Lower bounds from spin-reflection positivity for a C₁₂H₁₂ non-Kekulé diradical with one square in the Pariser–Parr–Pople model

The molecule is C₁₂H₁₂, with the SMILES [CH2]C(=C)C(=C)C(=C)C1=CC([CH2])=C1. Its 12 carbons, numbered in that order, have one π orbital each, and the 12 bonds are 1–2–3, 4–5, 6–7, 8–9–10–11, 2–4, 4–6, 6–8, 8–12 and 10–12. The Hamiltonian is H = −t Σ hᵢⱼ + U Σ nᵢ↑nᵢ↓ + Σ Vᵢⱼ(nᵢ − 1)(nⱼ − 1), where hᵢⱼ = Σσ (c†ᵢσ cⱼσ + h.c.) hops along a bond. Here t = 2.4 eV and U = 11.26 eV. The geometry is idealized as flat, with bonds of 1.4 Å, regular rings, radial bonds from the rings and 120° angles in the chains; 1–2–4–5, 2–4–6–8 and 4–6–8–9 are trans. The last sum has each pair of atoms once. At r Å apart, Vᵢⱼ is Ohno's form U/√(1 + (Ur/14.4)²) rounded to 0.01 eV, which at the shortest distances gives 7.59 eV at 1.40 Å, 6.11 eV at 1.98 Å and 5.25 eV at 2.425 Å.

E(M) is the lowest energy of this finite lattice model with 12 π electrons and Sᶻ = M, that is, with total spin at least M. We certify these energies and the spin gap.

Bounds are rounded outwards (lower ones down, upper ones up), unless marked ≈. Differences and percentages come from the printed numbers, and errors marked < are rounded up.

Atoms 1, 3, 4, 7, 8 and 10 form one sublattice, against six in the other, and we start from half the difference, M = 0. Exchange particles and holes for the down spins, with a sign on one sublattice. A state becomes a 924×924 matrix W, indexed by the occupations a of six up electrons and b of six down holes. H acts as L(W) = TW + WT + D∘W, where T is the spinless hopping, ∘ multiplies entries, and D(a, b) = ½Σᵢⱼ Vᵢⱼ(aᵢ − bᵢ)(aⱼ − bⱼ) with Vᵢᵢ = 11.26 eV. Moving one electron from atom 1 to 2 costs D = 11.26 − 7.59 = 3.67 eV. The matrix V has no eigenvalue below 1.67 eV, so the cross term −a·Vb is minus a Gram matrix.

Replacing a Hermitian W by |W| can't raise that term and changes no other, so some lowest state has W₀ ⪰ 0 (Lieb). If W ≻ 0 and L(W) ⪰ eW, then E(0) tr(W₀W) = tr(W₀L(W)) ≥ e tr(W₀W). This matrix form of Barta's bound needs only 924×924 factorizations for 853,776 amplitudes. The Hückel levels are ±5.672, ±4.748, ±3.203, ±1.736, ±1.064 and 0 (twice) eV. W = 1 has L(W) = 2T, so the lowest six give e ≈ 2×(−16.423) = −32.846 eV. The best determinant found gives −21.90931 eV and a converged Lanczos vector −23.36422 eV. Errors below are measured from the latter, as shares of the correlation energy between the two, 1.45491 eV.

The matrix exp(−βT) is a projected spin-density-wave state, and multiplying its entries by exp(−gD), a Jastrow factor, keeps it positive (β and g are in 1/eV). With tr W² = 1 and δ = 10⁻⁷ added to the diagonal, the largest e and the Rayleigh quotient bracket E(0) (a dash is below −100):

β | g = 0 | g = 0.02 | g = 0.05 | g = 0.07 | g = 0.1
0.3 | [−36, −21.3] | [−26.1, −21.1] | [−25.3, −20.5] | [−25.6, −20.0] | [−26.2, −19.2]
0.5 | [–, −22.1] | [−71, −22.41] | [−26.6, −22.51] | [−24.4, −22.40] | [−25.1, −21.9]
0.7 | [–, −21.9] | [–, −22.41] | [−38, −22.85] | [−26.5, −22.93] | [−25.2, −22.78]
1.5 | [–, −21.1] | [–, −21.9] | [−66, −22.72] | [−47, −23.02] | [−35, −23.16]
3 | [–, −20.9] | [–, −21.7] | [−87, −22.59] | [−71, −22.92] | [−57, −23.11]
10 | [–, −20.9] | [–, −21.7] | [–, −22.56] | [–, −22.89] | [–, −23.09]

The best lower bound here, at β = 0.5 and g = 0.07, errs by 71%, and the best upper bound, at β = 1.5 and g = 0.1, by 14%. The latter state's own lower bound is worse than that of W = 1. Lanczos vectors grown from W = 1 needn't be positive, so δ is tuned for their lower bounds.

steps | least eigenvalue of W | δ | E(0) ≥ | error | E(0) ≤ | error
4 | −0.03 | 0.1 | −28.18 | 331% | −19.368 | 275%
8 | −0.006 | 0.03 | −24.85 | 102% | −22.764 | 41%
12 | −0.01 | 0.3 | −27.80 | 305% | −23.264 | 6.9%
16 | −0.004 | 0.1 | −27.25 | 267% | −23.350 | 0.98%
24 | −10⁻⁴ | 0.001 | −23.71 | 24% | −23.36403 | 0.013%
32 | −2×10⁻⁵ | 10⁻⁴ | −23.52 | 11% | −23.36422 | <0.0007%

After 119 Lanczos steps, W's eigenvalues begin 0.631, 0.631, 0.168, 0.168 and 0.137, and four of the 924 are below 10⁻⁷. With δ = 10⁻⁹ it proves −23.36423 ≤ E(0) ≤ −23.36422 eV, in 16 s. Other sectors go the same way.

M | size of W | free electrons | E(M) ≥ | E(M) ≤ | E(M) − E(M − 1)
0 | 924 | −32.846 | −23.3643 | −23.3642 | –
1 | 792 | −32.846 | −23.3573 | −23.3572 | [0.0069, 0.0071]
2 | 495 | −30.718 | −21.7860 | −21.7859 | [1.5712, 1.5714]
3 | 220 | −27.246 | −19.4490 | −19.4489 | [2.3369, 2.3371]
4 | 66 | −20.840 | −14.7479 | −14.7478 | [4.7010, 4.7012]
5 | 12 | −11.344 | −7.8716 | −7.8715 | [6.8762, 6.8764]
6 | 1 | 0.000 | 0.0000 | 0.0000 | [7.8715, 7.8716]

So the ground state is a singlet, and the lowest state of higher spin is 0.0069 to 0.0071 eV above it, against 0.000 eV for free electrons.